How small can Rn⁴⁺ be?

The radon ion Rn⁴⁺ has 82 electrons and a fixed nucleus, with H = Σᵢ(−½∇ᵢ² − 86/rᵢ) + W (continuum, nonrelativistic, atomic units), where W sums 1/rᵢⱼ over 3321 pairs. What do bounds on energies prove about ⟨Σrᵢ⟩, ⟨Σrᵢ²⟩ and ⟨Σ1/rᵢ²⟩ in an exact ground state, of energy E?

Bounds are rounded outwards (lower ones down, upper ones up), as are the two percentages that pin ⟨Σ1/rᵢ²⟩. The gap and percentages come from the printed numbers.

The Hartree–Fock determinant [Xe] 4f¹⁴ 5d¹⁰ 6s² 6p² ³P gives E ≤ −21863. So for an observable A and any number t, a lower bound L on H + tA gives, in the ground state, t⟨A⟩ ≥ L − E ≥ L + 21863. Smearing the 82 electrons to Gaussians of width s lowers their repulsion, and their difference from a screening charge (charges q shaped like exp(−r²/a²)) has a positive Coulomb energy. Dropping that square gives Onsager's inequality W ≥ Σᵢu(rᵢ) − D, with u(r) = maxₛ[Σq erf(r/√(a² + s²))/r − 1/(√(2π)s)] and D = ΣΣqq′/√(π(a² + a′²)). That leaves independent electrons, whose lowest levels we add up. At t = 0, (q, a) = (3.8, 0.025), (15.2, 0.091), (36.2, 0.29), (25.8, 0.85) gives D ≤ 8446.24 (the unrounded sum of self-energies near 230, 1013, 1803, 312 and cross terms near 691, 533, 130, 2043, 518, 1173). At a few radii, with one term for each Gaussian and the smeared electron's self-energy last, adding the terms as rounded:

r | best s | u(r) | screened charge 86 − ru
0.01 | 0.013 | 146 + 186 + 141 + 34 − 31 = 476 | 81.2
0.03 | 0.017 | 106 + 179 + 140 + 34 − 23 = 436 | 72.9
0.1 | 0.036 | 38.0 + 129.4 + 134.5 + 34.1 − 11.1 = 324.9 | 53.5
0.3 | 0.086 | 12.7 + 50.6 + 101.3 + 32.7 − 4.6 = 192.7 | 28.2
1 | 0.31 | 3.80 + 15.20 + 36.17 + 22.75 − 1.29 = 76.63 | 9.4
3 | 1.2 | 1.27 + 5.06 + 12.06 + 8.57 − 0.33 = 26.63 | 6.1

Lower bounds on the filled levels of −½∇² − 86/r + u are 1s² −3236.74, 2s² −557.96, 2p⁶ −540.07, 3s² −139.39, 3p⁶ −130.42, 3d¹⁰ −113.23, 4s² −34.85, 4p⁶ −30.74, 4d¹⁰ −23.01, 4f¹⁴ −12.41, 5s² −8.43, 5p⁶ −6.91, 5d¹⁰ −4.29, 6s² −2.63, 6p² −2.21, so E ≥ −13792.30 − 8446.24 ≥ −22239. That gap, 376 or 1.7% of the upper bound's size, gets divided by t, so t can't be small, while a large t distorts the atom.

The virial theorem puts the kinetic energy at T ≤ 22239. Hardy's inequality gives ⟨Σ1/rᵢ²⟩ ≤ 8T ≤ 177912. Filling oscillator shells, 2 × 1.5 + 6 × 2.5 + 12 × 3.5 + 20 × 4.5 + 30 × 5.5 + 12 × 6.5 = 393, gives ⟨Σrᵢ²⟩ ≥ 393²/2T ≥ 3.4. Filling hydrogenic ones gives ⟨Σ1/rᵢ⟩ ≤ 2√((2/2 + 8/8 + 18/18 + 32/32 + 22/50)T) ≤ 629, so ⟨Σrᵢ⟩ ≥ 82²/629 ≥ 10.6. Adding tA to the one-electron potential, and refitting the screening, gives, around the best t:

A | t | L | ⟨A⟩
Σ1/rᵢ² | −0.02 | −23099 | ≤ 61800
Σ1/rᵢ² | −0.05 | −24778 | ≤ 58300
Σ1/rᵢ² | −0.1 | −30281 | ≤ 84180
Σ1/rᵢ² | 0.03 | −21189 | ≥ 22466
Σ1/rᵢ² | 0.07 | −20083 | ≥ 25428
Σ1/rᵢ² | 0.15 | −18453 | ≥ 22733
Σrᵢ | 50 | −20635 | ≥ 24.5
Σrᵢ | 100 | −19257 | ≥ 26.0
Σrᵢ | 200 | −16781 | ≥ 25.4
Σrᵢ² | 50 | −21327 | ≥ 10.7
Σrᵢ² | 100 | −20675 | ≥ 11.8
Σrᵢ² | 200 | −19626 | ≥ 11.1

With the term 100r², (q, a) = (2.5, 0.02), (10.1, 0.067), (22.5, 0.18), (46.6, 0.41) gives D ≤ 10300.94 and, per electron, the lower bounds 1s² −3198.20, 2s² −521.15, 2p⁶ −503.09, 3s² −104.66, 3p⁶ −95.61, 3d¹⁰ −78.10, 4s² 1.97, 4p⁶ 6.09, 4d¹⁰ 13.77, 4f¹⁴ 23.81, 5s² 46.81, 5p⁶ 48.89, 5d¹⁰ 52.49, 5f⁴ 56.14, so H + tA ≥ −10373.28 − 10300.94 ≥ −20675. Hence ⟨Σrᵢ²⟩ ≥ (−20675 + 21863)/100 ≥ 11.8. Compared with t = 0, this filling has 4 more in 5f, with 2 fewer in 6s and 2 fewer in 6p.

With the term 100r, (q, a) = (2.7, 0.021), (10.5, 0.069), (26.2, 0.19), (42.4, 0.43) gives D ≤ 10401.88 and, per electron, the lower bounds 1s² −3191.74, 2s² −510.66, 2p⁶ −493.30, 3s² −88.25, 3p⁶ −79.66, 3d¹⁰ −63.27, 4s² 23.91, 4p⁶ 27.90, 4d¹⁰ 35.30, 4f¹⁴ 44.94, 5s² 67.95, 5p⁶ 69.95, 5d¹⁰ 73.45, 5f⁴ 77.34, so H + tA ≥ −8854.92 − 10401.88 ≥ −19257. Hence ⟨Σrᵢ⟩ ≥ (−19257 + 21863)/100 ≥ 26.0.

The term −0.05/r² lowers the effective l of s states to √(¼ − 0.1) − ½ = −0.11. Then (q, a) = (3.5, 0.021), (14.9, 0.085), (35.8, 0.28), (26.6, 0.82) gives D ≤ 8588.25 and, per electron, the lower bounds 1s² −4211.81, 2s² −655.12, 2p⁶ −562.70, 3s² −160.78, 3p⁶ −135.07, 3d¹⁰ −114.93, 4s² −40.39, 4p⁶ −31.87, 4d¹⁰ −23.37, 4f¹⁴ −12.48, 5s² −9.80, 5p⁶ −7.19, 5d¹⁰ −4.39, 6s² −2.96, 6p² −2.33, so H + tA ≥ −16188.98 − 8588.25 ≥ −24778. Hence ⟨Σ1/rᵢ²⟩ ≤ (−24778 + 21863)/(−0.05) ≤ 58300.

For comparison, per electron in the determinant's (not canonical) orbitals:

subshell | ⟨1/r²⟩ | ⟨r⟩ | ⟨r²⟩
1s | 14634 | 0.0176 | 0.000413
2s | 1650 | 0.0738 | 0.00638
2p | 551 | 0.0623 | 0.00469
3s | 382 | 0.185 | 0.0388
3p | 128 | 0.175 | 0.0356
3d | 74.7 | 0.153 | 0.0271
4s | 100 | 0.399 | 0.179
4p | 33.4 | 0.400 | 0.182
4d | 18.5 | 0.401 | 0.185
4f | 10.9 | 0.398 | 0.187
5s | 23.1 | 0.858 | 0.821
5p | 7.33 | 0.910 | 0.928
5d | 3.41 | 1.05 | 1.25
6s | 4.08 | 1.97 | 4.28
6p | 1.28 | 2.17 | 5.23
sum over all 82 | 39026 | 42.2 | 45.3

So ⟨Σ1/rᵢ²⟩, of which 1s supplies 75%, is pinned between 65% and 150% of the determinant's value. The bound on ⟨Σrᵢ⟩ reaches 62% (from T alone, 25%), and that on ⟨Σrᵢ²⟩, of which 5d supplies 28%, reaches 26% (from T alone, 7.5%). Neither gets an upper bound, since for t < 0 the energy is unbounded below.